Quantum bond vibrations in a C₂₁H₁₅ skeleton with one five-membered ring and three six-membered rings

In a Su–Schrieffer–Heeger model without Coulomb terms, 21 π electrons in all, each of spin ½, move on 21 carbon atoms, bonded along 1–2–3–4–5–6–7–8–9–10–11–12–13–14–9, 1–21–20–4, 5–10, 13–15–16–17–18–19–15. The one-electron matrix h has −t on each of the 24 bonds, and each t is the coordinate of its own untruncated oscillator, with the potential (t − 1)²/κ and the quantum ω. In units of an unstrained bond's hopping, κ = 1 and ω = 0.1. Enclose the ground energy E, counted from the free oscillators' zero-point energy.

Bounds are rounded outwards (lower ones down, upper ones up), and both terms of a bond's energy are rounded so as to lower it. The tables' gaps come from the printed numbers.

At t = 1, det(x + h) = (x − 1)²(x + 1)²(x − 2)(x² + x − 1)(x² − 2)(x¹² + x¹¹ − 16x¹⁰ − 15x⁹ + 93x⁸ + 78x⁷ − 241x⁶ − 165x⁵ + 279x⁴ + 130x³ − 128x² − 26x + 18). The occupied Hückel levels are −2.449, −2.215, −2.000, −1.633, −1.414, −1.146, −1.000, −1.000, −0.618, −0.601, −0.403, the last singly, which before rounding give −28.557. A Lewis structure that doubles 1–21, 2–3, 4–20, 5–10, 7–8, 9–14, 11–12, 13–15, 16–17, 18–19, at t = 2, gives E ≤ −10·3 = −30.

At any geometry the electrons' energy is at least −tr|X|, with X = h − μ, and tr|X| ≤ tr(A + XA⁻¹X)/2 for every matrix A > 0. That is quadratic in the t's, so H lies above a set of softened harmonic oscillators. For μ = 0 and a diagonal A, each atom adds −A/2. A bond gains −ct², with c the mean of 1/A on its two atoms, and its ground energy is −c/(1 − κc) + (ω/2)(√(1 − κc) − 1).
A = 2.5, as in McClelland's bound, gives E ≥ −21·1.25 − 24(0.6667 + 0.0113) = −42.522. Better, take A = 2.4 on the 15 atoms with two bonds and 2.8 on the six atoms with three bonds:
ten bonds of type 2–2: c = 5/12, 1 − κc = 7/12, energy −0.7143 − 0.0119
ten bonds of type 2–3: c = 65/168, 1 − κc = 103/168, energy −0.6311 − 0.0109
four bonds of type 3–3: c = 5/14, 1 − κc = 9/14, energy −0.5556 − 0.01
So E ≥ −(15·2.4 + 6·2.8)/2 − 10·0.7262 − 10·0.642 − 4·0.5656 = −42.3444.

From above, relaxing the bonds to t = 1 + κp, with p the bond order, moves the levels to −3.82, −3.48, −3.24, −2.66, −2.26, −1.75, −1.68, −1.64, −1.23, −1.06, −0.51, at an elastic cost of 8.823. From the unrounded levels, that determinant gives E ≤ −37.308, and mixing in states with one phonon and one electron–hole pair gives E ≤ −37.410 (30 ms). The tables give upper minus lower bound relative to the upper bound's gain over Hückel, here 8.853. The choice A = |X|, with μ at the Fermi level, makes the inequality exact at one geometry, but here μ lies on the half-filled level, so |X| is singular. The first two rows are worked above, and the last bound is a separate certificate with a full matrix A.
A | E ≥ | gap
a number | −42.522 | 58%
by number of bonds | −42.3444 | 56%
optimized (0.2 s) | −38.070 | 7.5%

The optimized A leaves frequencies of 0.10 to 0.79 times ω. Against the determinant it loses 0.762, 37% of that in the potential's minimum and 63% in zero-point energy, while the phonon admixture gains 0.102. Uncertified:
bonds | relaxed t | mean t in the lower bound
1–2, 1–21 | 1.66 | 1.65
2–3, 5–6, 20–21 | 1.68 | 1.67
3–4, 4–20 | 1.63 | 1.62
4–5 | 1.32 | 1.33
5–10 | 1.54 | 1.51
6–7 | 1.59 | 1.59
7–8 | 1.74 | 1.73
8–9 | 1.51 | 1.52
9–10 | 1.53 | 1.53
9–14 | 1.59 | 1.56
10–11 | 1.49 | 1.52
11–12 | 1.80 | 1.76
12–13 | 1.48 | 1.51
13–14 | 1.60 | 1.65
13–15 | 1.51 | 1.41
15–16, 15–19 | 1.46 | 1.51
16–17, 18–19 | 1.80 | 1.69
17–18 | 1.41 | 1.51

one change | range of relaxed t | E ≥, optimized A | E ≤ | gap
ω = 0.03 | as above | −37.735 | −37.341 | 4.5%
ω = 0.3 | as above | −38.954 | −37.581 | 15%
ω = 0.5 | as above | −39.743 | −37.723 | 22%
ω = 1 | as above | −41.529 | −38.006 | 37%
κ = 0.1 | 1.04 to 1.08 | −29.567 | −29.441 | 14%
κ = 0.2 | 1.08 to 1.15 | −30.529 | −30.325 | 12%
κ = 0.3 | 1.11 to 1.23 | −31.480 | −31.209 | 10%
κ = 1.2 | 1.37 to 1.97 | −39.954 | −39.189 | 7.2%
κ = 1.5 | 1.43 to 2.24 | −42.786 | −41.862 | 6.9%